The order of the levels of the hyperbolic screened Coulomb potential

In the continuum in three dimensions, H = −½∇² + V(r) in atomic units, with V(r) = −0.05/sinh(0.05r). A level's label starts with its number of radial nodes plus ℓ + 1. In what order do the lowest levels come, and how short a proof does each step have?

Bounds are rounded outwards (lower ones down, upper ones up), and each staircase's heights away from the curve that it bounds, sometimes with an extra margin. Gaps between levels come from the printed numbers.

At a fixed energy ε, w = √r times the radial function obeys w″ = Qw in the variable ln r, with Q = (ℓ + ½)² + 2r²(V − ε). By Sturm's theorem its zeros count the sector's levels below ε, and raising Q can only remove zeros. So a staircase above Q can prove that one level is below ε, and a staircase below Q that the next is above. The table lists consecutive levels from a validated integration, with the running number of states, not counting spin. It then gives the gap to the next level, between the middles of their intervals and relative to the lower one's binding energy, a separating ε, and the fewest steps found for the two staircases, with at most 60 each and round radii.

level | E between | states | gap | ε | steps
1s | −0.4994 and −0.4993 | 1 | 75% | −0.24 | 5 + 2
2p | −0.122952 and −0.122951 | 4 | 0.33% | – | none found
2s | −0.122550 and −0.122549 | 5 | 58% | −0.062 | 6 + 3
3d | −0.051444 and −0.051443 | 10 | 1.4% | – | none found
3p | −0.050741 and −0.050740 | 13 | 0.70% | – | none found
3s | −0.050388 and −0.050387 | 14 | 51% | −0.032 | 10 + 3
4f | −0.024789 and −0.024788 | 21 | 3.1% | – | none found
4d | −0.024023 and −0.024022 | 26 | 2.2% | – | none found
4p | −0.023506 and −0.023505 | 29 | – | – | –

On a step of height ±k², let a be k times its length in ln r. Then y = w′/w becomes k(y + k tanh a)/(k + y tanh a) for +k², and k(y − k tan a)/(k + y tan a) for −k². A finite first step starts w at y = k, and the last step adds a zero if it's entered with y < −k. A wall is an infinitely high step, which starts w at zero or ends the count. Each row gives the radius where a step ends, its height (proved in interval arithmetic), a, the new y and the zeros so far. The proof itself uses unrounded a and y.

For 1s < −0.24, Q = 0.25 + 0.48r² − 0.1r²/sinh(0.05r), and a staircase above Q must give at least one zero:
r | height | a | y | zeros
0.38 | 0.26 | – | 0.5099 | 0
0.91 | −0.44 | 0.5793 | 0.05058 | 0
3.2 | −1.17 | 1.360 | −4.110 | 0
6.5 | 7.76 | 1.974 | 3.408 | 1
∞ | wall | – | – | 1

For 2p > −0.24, Q = 2.25 + 0.48r² − 0.1r²/sinh(0.05r), and a staircase below Q must give no zeros:
r | height | a | y | zeros
21 | 0.174 | – | 0.4171 | 0
∞ | 178.758 | – | k ≈ 13.37 | 0

For 2s < −0.062, Q = 0.25 + 0.124r² − 0.1r²/sinh(0.05r), and a staircase above Q must give at least two zeros:
r | height | a | y | zeros
0.48 | 0.26 | – | 0.5099 | 0
1.05 | −0.68 | 0.6455 | −0.07581 | 0
4.5 | −1.71 | 1.903 | 3.180 | 1
10.5 | −6.14 | 2.100 | −6.202 | 1
18 | 8.87 | 1.605 | 3.751 | 2
∞ | wall | – | – | 2

For 3d > −0.062, Q = 6.25 + 0.124r² − 0.1r²/sinh(0.05r), and a staircase below Q must give no zeros:
r | height | a | y | zeros
3.5 | 0.8 | – | 0.8944 | 0
14 | −1.43 | 1.658 | −1.928 | 0
∞ | 4.71 | – | k ≈ 2.170 | 0

For 3s < −0.032, Q = 0.25 + 0.064r² − 0.1r²/sinh(0.05r), and a staircase above Q must give at least three zeros:
r | height | a | y | zeros
0.28 | 0.3 | – | 0.5477 | 0
0.64 | −0.3 | 0.4528 | 0.1892 | 0
1.15 | −1 | 0.5860 | −0.4217 | 0
3.7 | −1.9 | 1.611 | 3.936 | 1
5.2 | −6.2 | 0.8474 | 0.4002 | 1
6.8 | −8.3 | 0.7729 | −2.122 | 1
18.5 | −10 | 3.165 | −2.231 | 2
23 | −3.1 | 0.3833 | −6.014 | 2
33 | 26.6 | 1.862 | 9.897 | 3
∞ | wall | – | – | 3

For 4f > −0.032, Q = 12.25 + 0.064r² − 0.1r²/sinh(0.05r), and a staircase below Q must give no zeros:
r | height | a | y | zeros
7.2 | 1.47 | – | 1.212 | 0
21 | −1.2 | 1.173 | −0.3833 | 0
∞ | 5.3 | – | k ≈ 2.302 | 0